Bazley's bounds for two particles on a 3-sphere, with Rydberg-dressed repulsion

Two spin-½ fermions on the surface of a 3-sphere in ℝ⁴ have H = −½(∇₁² + ∇₂²) + V, with V = 10/(1 + r⁶) along the chord r, for unit radius. E is the second level of symmetry ³Pᵉ, whose states are functions of r times x₁y₂ − x₂y₁.

Bounds are rounded outwards (lower ones down, upper ones up). Gaps come from the printed numbers.

Write the state as f(r) times the free state with orbital momenta 1 and 1. On f, H = 3 + K + V, and means ⟨…⟩ have the weight r⁴(4 − r²)^(3/2) on [0, 2]. Here Krᵏ = ¼k(k + 8) rᵏ − k(k + 3) rᵏ⁻², so Kr² = −10 + 5r². ⟨Krᵏ⟩ = 0 gives ⟨r²⟩ = 2, ⟨r⁴⟩ = 14/3, ⟨r⁶⟩ = 12, ⟨r⁸⟩ = 33 and ⟨r¹⁰⟩ = 286/3.

K has eigenfunctions f₀ = 1 and f₁ = 1 − (1/2)r², at 0 and 5, and ⟨f₁²⟩ = ⟨1 − r² + (1/4)r⁴⟩ = 1 − 2 + 7/6 = 1/6. If P projects on the first n, Schwarz's inequality gives Bazley's V ≥ P(PV⁻¹P)⁻¹P. K plus this smaller operator is an n × n matrix with all other levels untouched, so its levels are lower bounds. V⁻¹ = (1 + r⁶)/10 needs
⟨f₀|1 + r⁶|f₀⟩ = ⟨1 + r⁶⟩ = 1 + 12 = 13
⟨f₀|1 + r⁶|f₁⟩ = ⟨1 − (1/2)r² + r⁶ − (1/2)r⁸⟩ = 1 − 1 + 12 − 33/2 = −9/2
⟨f₁|1 + r⁶|f₁⟩ = ⟨1 − r² + (1/4)r⁴ + r⁶ − r⁸ + (1/4)r¹⁰⟩ = 3.
Normalized, V⁻¹ ≈ [[1.300, −1.102], [−1.102, 1.800]], which is inverted before rounding.
For n = 2, inverting and adding K gives [[1.6000, 0.9798], [0.9798, 6.1556]], with second eigenvalue 3.8778 + √(2.2778² + 0.9798²) ≈ 6.357 < 12, so E − 3 ≥ 6.357.

Rayleigh–Ritz in the same functions gives upper bounds. Here are the bounds on E − 3, with gaps relative to V's shift of this level, about 2.91.
n | lower | upper | gap
2 | 6.357 | 8.936 | 89%
3 | 7.747 | 7.923 | 6.0%
4 | 7.886 | 7.920 | 1.2%
8 | 7.91326 | 7.91378 | 0.018%
16 | 7.91375012 | 7.91375025 | 4.5×10⁻⁶%
32 | 7.91375024743 | 7.91375024744 | 3.4×10⁻¹⁰%
Altogether 10.91375024743 ≤ E ≤ 10.91375024744.